The spinless Salpeter equation for a particle of mass 0.5 in the log-cosh potential

In the continuum in three dimensions (ħ = c = 1), H = √(p² + 0.25) + V(r), with V = 3 ln(cosh(r)). Bound the lowest level E for ℓ = 0, 1 and 3. Gaps are relative to the kinetic energy, without the rest mass.

Bounds are rounded outwards (lower ones down, upper ones up). Gaps and other percentages come from the printed numbers.

Two local substitutes for the root give lower bounds. One is Herbst's inequality, which in the sector ℓ is |p| ≥ C/r with C = 2Γ(ℓ/2 + 1)²/Γ(ℓ/2 + ½)². It's applied after √(p² + 0.25) ≥ s|p| + 0.5√(1 − s²) for any s in [0, 1]. The other uses that the square root is operator monotone: for any φ(r), 0.25 + p² ≥ M = 0.25 + φ′ + (2ℓ + 2)φ/r − φ², so H ≥ V + √M if M ≥ 0. From above, the root lies below each tangent (0.25 + p² + μ²)/(2μ), which gives a Schrödinger operator, and Ritz's method can take it exactly in momentum space. All bounds are proved in interval arithmetic. Brackets show the gap to the best bound on the other side.

For ℓ = 0, where the kinetic energy is about 1.23 (uncertified):
- With C = 2/π and s = 0.91, V + 0.91C/r ≥ 1.475, with its minimum at r ≈ 0.60, and the mass adds about 0.207, so E ≥ 1.68 (77%).
- φ = 2.3r/(1 + r²) gives M = 0.25 + 6.9/(1 + r²) − 9.89r²/(1 + r²)² and E ≥ 2.31 (26%), tightest at r ≈ 0.76.
- φ = 2.6r/(1 + r²) − 0.2r/(0.25 + r²) gives M = 0.25 − 0.6/(0.25 + r²) + 7.8/(1 + r²) + 0.36r²/(0.25 + r²)² + 1.04r²/((1 + r²)(0.25 + r²)) − 11.96r²/(1 + r²)² and E ≥ 2.36 (22%), tightest at r ≈ 0.72.
- The best φ solves a Klein–Gordon problem: a validated node count shows 0.25 + p² ≥ max(2.46 − V, 0)², so E ≥ 2.46 (14%).
- The nonrelativistic tangent μ = 0.5 adds 0.5 to the level of p² + V, at most 3.212, so E ≤ 3.72 (102%).
- The tangent μ = 1.8 adds about 0.9694 to the level of p²/3.6 + V, at most 1.7908, so E ≤ 2.77 (25%).
- The radial function e^(−2r) has ⟨V⟩ ≈ 0.9172 and ⟨p²⟩ = 4, so Jensen's inequality would put its kinetic term below 2.062. Its momentum density, ∝ p²/(p² + 4)⁴, gives about 1.7931, so E ≤ 2.72 (21%).
- Polynomials of 4, 6 and 8 terms times e^(−3r) give E ≤ 2.6322, 2.6304 and 2.6304 (1.3 s).
So 2.46 ≤ E ≤ 2.6304, a gap of 14%. The last Ritz step gained under 0.1% of that.

For ℓ = 1, where the kinetic energy is about 1.86 (uncertified):
- With C = π/2 and s = 0.97, V + 0.97C/r ≥ 2.766, with its minimum at r ≈ 0.86, and the mass adds about 0.122, so E ≥ 2.88 (43%).
- φ = 2.3e^(−0.2r) gives M = 0.25 + 9.2e^(−0.2r)/r − 0.46e^(−0.2r) − 5.29e^(−0.4r) and E ≥ 3.24 (23%), tightest at r ≈ 0.91.
- φ = 2.3e^(−0.2r) − 21r e^(−5r) gives M = 0.25 + 9.2e^(−0.2r)/r − 0.46e^(−0.2r) − 5.29e^(−0.4r) − 105e^(−5r) + 105r e^(−5r) + 96.6r e^(−5.2r) − 441r²e^(−10r) and E ≥ 3.38 (16%), tightest at r ≈ 0.96.
- The best φ gives E ≥ 3.584 (4.8%).
- The nonrelativistic tangent μ = 0.5 adds 0.5 to the level of p² + V, at most 5.1086, so E ≤ 5.609 (109%).
- The tangent μ = 2.4 adds about 1.2521 to the level of p²/4.8 + V, at most 2.5431, so E ≤ 3.796 (11%).
- The radial function r e^(−2.6r) has ⟨V⟩ ≈ 1.3245 and ⟨p²⟩ = 6.76, so Jensen's inequality would put its kinetic term below 2.6477. Its momentum density, ∝ p⁴/(p² + 6.76)⁶, gives about 2.4174, so E ≤ 3.742 (8.5%).
- Polynomials of 4, 6 and 8 terms times r e^(−4r) give E ≤ 3.67441, 3.67398 and 3.67396 (1.3 s).
So 3.584 ≤ E ≤ 3.67396, a gap of 4.8%. The last Ritz step gained under 0.1% of that.

For ℓ = 3, where the kinetic energy is about 2.85 (uncertified):
- With C = 9π/8 and s = 0.99, V + 0.99C/r ≥ 4.696, with its minimum at r ≈ 1.2, and the mass adds about 0.071, so E ≥ 4.76 (21%).
- φ = 6r/(1 + r²) gives M = 0.25 + 54/(1 + r²) − 48r²/(1 + r²)² and E ≥ 5.05 (11%), tightest at r ≈ 1.3.
- φ = 3r/(1 + r²) + 2.1r e^(−0.5r) gives M = 0.25 + 18.9e^(−0.5r) − 1.05r e^(−0.5r) + 27/(1 + r²) − 4.41r²e^(−r) − 12.6r²e^(−0.5r)/(1 + r²) − 15r²/(1 + r²)² and E ≥ 5.15 (7.7%), tightest at r ≈ 1.2.
- The best φ gives E ≥ 5.338 (1.1%).
- The nonrelativistic tangent μ = 0.5 adds 0.5 to the level of p² + V, at most 8.4773, so E ≤ 8.978 (128%).
- The tangent μ = 3.4 adds about 1.7368 to the level of p²/6.8 + V, at most 3.7380, so E ≤ 5.475 (4.8%).
- The radial function r³ e^(−3.5r) has ⟨V⟩ ≈ 2.0677 and ⟨p²⟩ = 12.25, so Jensen's inequality would put its kinetic term below 3.5356. Its momentum density, ∝ p⁸/(p² + 12.25)¹⁰, gives about 3.3530, so E ≤ 5.421 (2.9%).
- Polynomials of 4, 6 and 8 terms times r³ e^(−5r) give E ≤ 5.37075, 5.37052 and 5.37052 (1.4 s).
So 5.338 ≤ E ≤ 5.37052, a gap of 1.1%. The last Ritz step gained under 0.1% of that.

The step from ℓ = 0 to ℓ = 1 is therefore between 0.95 and 1.22.